From DQ towards DQG, one inequality at a time: SBO, (7e, 6o)

The model geometry is linear, with these bond lengths in Å: B–O 1.21; B–S 1.74. H is the Coulomb Hamiltonian of 7 electrons in the 6 natural orbitals of a ²B₁ CASSCF/cc-pVTZ solution, with 11 inner orbitals (9 a₁, 1 b₁, 1 b₂) kept full. This finite model is defined by its integrals in double precision, and its lower bounds say nothing about the continuum.

Orbitals (C2v labels; main atomic weights):
1 (b₂): S 3pπ
2 (b₂): π(B–O); O 2p 78%, B 2p 19%
3 (b₁): π(B–O); O 2p 70%, B 2p 27%
4 (b₁): S 3pπ
5 (b₁): π*(B–O, B–S); B 2p 62%, O 2p 21%, non-valence 12%
6 (b₂): π*(B–O, B–S); B 2p 61%, O 2p 19%, non-valence 15%

The determinant Φ with occupations |222100⟩ and unpaired spins up lies at −497.1660 hartree. E is H's lowest doublet eigenvalue, in millihartree (mEh) from there, and −E will be called the correlation energy. Starting from the DQ lower bound, how much does each short violated inequality of type G buy?

Energy bounds are rounded outwards (lower ones down, upper ones up). The gaps and percentages that follow come from the printed numbers.

⟨H⟩ is linear in the one- and two-electron density matrices (the moments), so its minimum under conditions that every state obeys is a lower bound, here certified in interval arithmetic. The minimizing moments are called the optimum. With annihilators a, occupations n = a†a and their total N, ⟨B†B⟩ ≥ 0 for any linear combination B of monomials aa (D), a†a† (Q) or a†a (G). With S_z = S = 1/2, the sum rules are ⟨X(N↑ − 4)⟩ = ⟨X(N↓ − 3)⟩ = ⟨XS₊⟩ = 0 for X = 1 or a†a.

Full CI (105 ²B₁ functions) gives a state Ψ with the leading weights |222100⟩ 0.956, |211111⟩ 0.016, |220120⟩ 0.011, |202102⟩ 0.0097, |211201⟩ 0.0021, |220210⟩ 0.0019 and occupations 1.999, 1.960, 1.953, 1.003, 0.044, 0.040. Another doublet lies only about 5.7 mEh higher, so an optimum may resemble a mixture of states more than Ψ. Ψ proves E ≤ −72.29 and is numerically exact, so a lower bound's gap to that is its own slack. DQ gives E ≥ −280.9, a gap of 289% of the correlation energy, and DQG gives E ≥ −75.68 (4.7%, in 0.2 s). Each step below finds a few monomials that expose a violation in the last optimum, imposes the condition on all their combinations (a small block of its matrix), and minimizes again. Progress is given as a share of the way from DQ to DQG. Moments are uncertified, and those of the DQ optimum include the occupations 1.656, 1.708, 1.796, 1.430, 0.205, 0.205.

Step 1. The optimum violates G on orbitals 4 [S 3pπ] and 5, 6 [π*(B–O, B–S)]. Take B₁ = a†₄↑a₆↓ and B₂ = a†₅↑a₆↓.
rounded mean of | Ψ | DQ
B₁†B₁ = (1−n₄↑)n₆↓ = n₆↓ − n₄↑n₆↓ | 0.000 | 0.014
B₂†B₂ = (1−n₅↑)n₆↓ = n₆↓ − n₅↑n₆↓ | 0.014 | −0.006
B₁†B₂ = −n₆↓a†₅↑a₄↑ | 0.000 | 0.037
The last column's −0.006 for B₂ is already impossible, and the cross term makes it worse. For B = B₁ − B₂, ⟨B†B⟩ = 0.014 − 0.006 − 2×0.037 = −0.066, against 0.014 in Ψ. Then E ≥ −279.8, up by 1.1, and 0.5% of the way.

Step 2. The optimum violates G on orbitals 2, 3 [π(B–O)] and 5, 6 [π*(B–O, B–S)]. Take B₁ = a†₅↑a₃↑, B₂ = a†₆↓a₂↓ and B₃ = a†₂↑a₆↑.
rounded mean of | Ψ | after step 1
B₁†B₁ = n₃↑(1−n₅↑) = n₃↑ − n₃↑n₅↑ | 0.976 | 0.888
B₂†B₂ = n₂↓(1−n₆↓) = n₂↓ − n₂↓n₆↓ | 0.979 | 0.796
B₃†B₃ = (1−n₂↑)n₆↑ = n₆↑ − n₂↑n₆↑ | 0.020 | 0.091
B₁†B₂ = a†₃↑a₅↑a†₆↓a₂↓ = −a†₃↑a†₆↓a₅↑a₂↓ | −0.012 | −0.007
B₁†B₃ = a†₃↑a₅↑a†₂↑a₆↑ = −a†₂↑a†₃↑a₆↑a₅↑ | 0.051 | 0.254
B₂†B₃ = a†₂↓a₆↓a†₂↑a₆↑ = a†₂↑a†₂↓a₆↓a₆↑ | −0.099 | −0.260
For B = B₁ − B₂ − 3B₃, the last column gives ⟨B†B⟩ = 0.888 + 0.796 + 9×0.091 + 2×0.007 − 6×0.254 − 6×0.260 = −0.567, against 1.259 in Ψ. Then E ≥ −274.4, up by 5.4, and 3.2% of the way.

Step 3. The optimum violates G on orbitals 1, 4 [S 3pπ] and 5, 6 [π*(B–O, B–S)]. Take B₁ = a†₄↑a₁↓ and B₂ = a†₅↑a₆↓.
rounded mean of | Ψ | after step 2
B₁†B₁ = n₁↓(1−n₄↑) = n₁↓ − n₁↓n₄↑ | 0.002 | 0.045
B₂†B₂ = (1−n₅↑)n₆↓ = n₆↓ − n₅↑n₆↓ | 0.014 | 0.004
B₁†B₂ = a†₁↓a₄↑a†₅↑a₆↓ = a†₁↓a†₅↑a₆↓a₄↑ | 0.000 | −0.052
In the last column the cross term's size exceeds the Cauchy–Schwarz limit √(0.045×0.004) = 0.013. For B = B₁ + B₂, ⟨B†B⟩ = 0.045 + 0.004 − 2×0.052 = −0.055, against 0.016 in Ψ. Then E ≥ −274.2, up by 0.2, and 3.3% of the way.

Step 4. The optimum violates G on orbitals 2, 3 [π(B–O)] and 5, 6 [π*(B–O, B–S)]. Take B₁ = a†₅↓a₃↓, B₂ = a†₆↓a₂↓ and B₃ = a†₃↑a₅↑.
rounded mean of | Ψ | after step 3
B₁†B₁ = n₃↓(1−n₅↓) = n₃↓ − n₃↓n₅↓ | 0.974 | 0.859
B₂†B₂ = n₂↓(1−n₆↓) = n₂↓ − n₂↓n₆↓ | 0.979 | 0.775
B₃†B₃ = (1−n₃↑)n₅↑ = n₅↑ − n₃↑n₅↑ | 0.021 | 0.063
B₁†B₂ = a†₃↓a₅↓a†₆↓a₂↓ = −a†₃↓a†₆↓a₅↓a₂↓ | −0.014 | −0.001
B₁†B₃ = a†₃↓a₅↓a†₃↑a₅↑ = a†₃↑a†₃↓a₅↓a₅↑ | −0.103 | −0.227
B₂†B₃ = a†₂↓a₆↓a†₃↑a₅↑ = −a†₂↓a†₃↑a₆↓a₅↑ | 0.068 | 0.217
For B = B₁ − B₂ + 3B₃, the last column gives ⟨B†B⟩ = 0.859 + 0.775 + 9×0.063 + 2×0.001 − 6×0.227 − 6×0.217 = −0.461, against 1.144 in Ψ. Then E ≥ −269.7, up by 4.5, and 5.5% of the way.

Step 5. The optimum violates G on orbitals 2 [π(B–O)] and 4 [S 3pπ]. For B = a†₄↑a₂↓, B†B = n₂↓(1−n₄↑) = n₂↓ − n₂↓n₄↑ has the mean 0.002 in Ψ, but −0.022 in that optimum. Then E ≥ −269.4, up by 0.3, and 5.6% of the way.

Step 6. The optimum violates G on orbitals 2, 3 [π(B–O)] and 5, 6 [π*(B–O, B–S)]. Take B₁ = a†₆↑a₂↑, B₂ = a†₆↓a₂↓ and B₃ = a†₃↓a₅↓.
rounded mean of | Ψ | after step 5
B₁†B₁ = n₂↑(1−n₆↑) = n₂↑ − n₂↑n₆↑ | 0.979 | 0.878
B₂†B₂ = n₂↓(1−n₆↓) = n₂↓ − n₂↓n₆↓ | 0.979 | 0.764
B₃†B₃ = (1−n₃↓)n₅↓ = n₅↓ − n₃↓n₅↓ | 0.020 | 0.097
B₁†B₂ = a†₂↑a₆↑a†₆↓a₂↓ = −a†₂↑a†₆↓a₆↑a₂↓ | 0.009 | 0.002
B₁†B₃ = a†₂↑a₆↑a†₃↓a₅↓ = −a†₂↑a†₃↓a₆↑a₅↓ | 0.071 | 0.250
B₂†B₃ = a†₂↓a₆↓a†₃↓a₅↓ = −a†₂↓a†₃↓a₆↓a₅↓ | 0.053 | 0.234
For B = B₁ + B₂ − 3B₃, the last column gives ⟨B†B⟩ = 0.878 + 0.764 + 9×0.097 + 2×0.002 − 6×0.250 − 6×0.234 = −0.385, against 1.412 in Ψ. Then E ≥ −268.2, up by 1.2, and 6.2% of the way.

Step 7. The optimum violates G on orbitals 1, 4 [S 3pπ] and 5, 6 [π*(B–O, B–S)]. Take B₁ = a†₅↑a₁↓, B₂ = a†₄↑a₁↓ and B₃ = a†₅↑a₆↓.
rounded mean of | Ψ | after step 6
B₁†B₁ = n₁↓(1−n₅↑) = n₁↓ − n₁↓n₅↑ | 0.976 | 0.528
B₂†B₂ = n₁↓(1−n₄↑) = n₁↓ − n₁↓n₄↑ | 0.002 | 0.055
B₃†B₃ = (1−n₅↑)n₆↓ = n₆↓ − n₅↑n₆↓ | 0.014 | 0.011
B₁†B₂ = −n₁↓a†₄↑a₅↑ | 0.009 | −0.132
B₁†B₃ = (1 − n₅↑)a†₁↓a₆↓ | −0.003 | −0.077
B₂†B₃ = a†₁↓a₄↑a†₅↑a₆↓ = a†₁↓a†₅↑a₆↓a₄↑ | 0.000 | −0.024
For B = B₁ + 2B₂ + 2B₃, the last column gives ⟨B†B⟩ = 0.528 + 4×0.055 + 4×0.011 − 4×0.132 − 4×0.077 − 8×0.024 = −0.236, against 1.064 in Ψ. Then E ≥ −267.7, up by 0.5, and 6.4% of the way.

Step 8. The optimum violates G on orbitals 1 [S 3pπ] and 6 [π*(B–O, B–S)]. Take B₁ = a†₆↑a₆↓ and B₂ = a†₁↑a₆↓.
rounded mean of | Ψ | after step 7
B₁†B₁ = (1−n₆↑)n₆↓ = n₆↓ − n₆↑n₆↓ | 0.009 | 0.013
B₂†B₂ = (1−n₁↑)n₆↓ = n₆↓ − n₁↑n₆↓ | 0.000 | 0.001
B₁†B₂ = −n₆↓a†₁↑a₆↑ | 0.000 | −0.030
In the last column the cross term's size exceeds the Cauchy–Schwarz limit √(0.013×0.001) = 0.004. For B = B₁ + B₂, ⟨B†B⟩ = 0.013 + 0.001 − 2×0.030 = −0.046, against 0.009 in Ψ. Then E ≥ −267.3, up by 0.4, and 6.6% of the way.

Step 9. The optimum violates G on orbitals 1 [S 3pπ] and 5, 6 [π*(B–O, B–S)]. Take B₁ = a†₁↑a₅↓ and B₂ = a†₆↑a₅↓.
rounded mean of | Ψ | after step 8
B₁†B₁ = (1−n₁↑)n₅↓ = n₅↓ − n₁↑n₅↓ | 0.000 | 0.011
B₂†B₂ = n₅↓(1−n₆↑) = n₅↓ − n₅↓n₆↑ | 0.014 | 0.003
B₁†B₂ = −n₅↓a†₆↑a₁↑ | 0.000 | −0.027
In the last column the cross term's size exceeds the Cauchy–Schwarz limit √(0.011×0.003) = 0.006. For B = B₁ + B₂, ⟨B†B⟩ = 0.011 + 0.003 − 2×0.027 = −0.040, against 0.014 in Ψ. Then E ≥ −267.1, up by 0.2, and 6.7% of the way.

Step 10. The optimum violates G on orbitals 4 [S 3pπ] and 5 [π*(B–O, B–S)]. Take B₁ = a†₅↑a₄↓ and B₂ = a†₅↑a₅↓.
rounded mean of | Ψ | after step 9
B₁†B₁ = n₄↓(1−n₅↑) = n₄↓ − n₄↓n₅↑ | 0.003 | 0.453
B₂†B₂ = (1−n₅↑)n₅↓ = n₅↓ − n₅↑n₅↓ | 0.008 | 0.012
B₁†B₂ = (1 − n₅↑)a†₄↓a₅↓ | 0.004 | 0.107
In the last column the cross term's size exceeds the Cauchy–Schwarz limit √(0.453×0.012) = 0.074. For B = B₁ − 3B₂, ⟨B†B⟩ = 0.453 + 9×0.012 − 6×0.107 = −0.081, against 0.051 in Ψ. Then E ≥ −266.9, up by 0.2, and 6.8% of the way.

Some later steps, taken in the same way:
step | type | the block's lowest eigenvalue | E ≥ | of the way | gap over −E
15 | G | −0.0086 | −266.2 | 7.2% | 268%
20 | G | −0.014 | −263.4 | 8.5% | 264%
30 | G | −0.0093 | −261.8 | 9.3% | 262%
40 | G | −0.0076 | −260.9 | 9.7% | 261%

At step 10, withdrawing the block of step 1, 2, 3, 4, 5, 6, 7, 8, 9 or 10 would cost 1.0, 7.1, under 0.1, 4.0, 0.2, 0.8, 0.7, 0.4, 0.3 or 0.2 mEh. After step 40, the whole matrix still has an eigenvalue of −0.45 in G.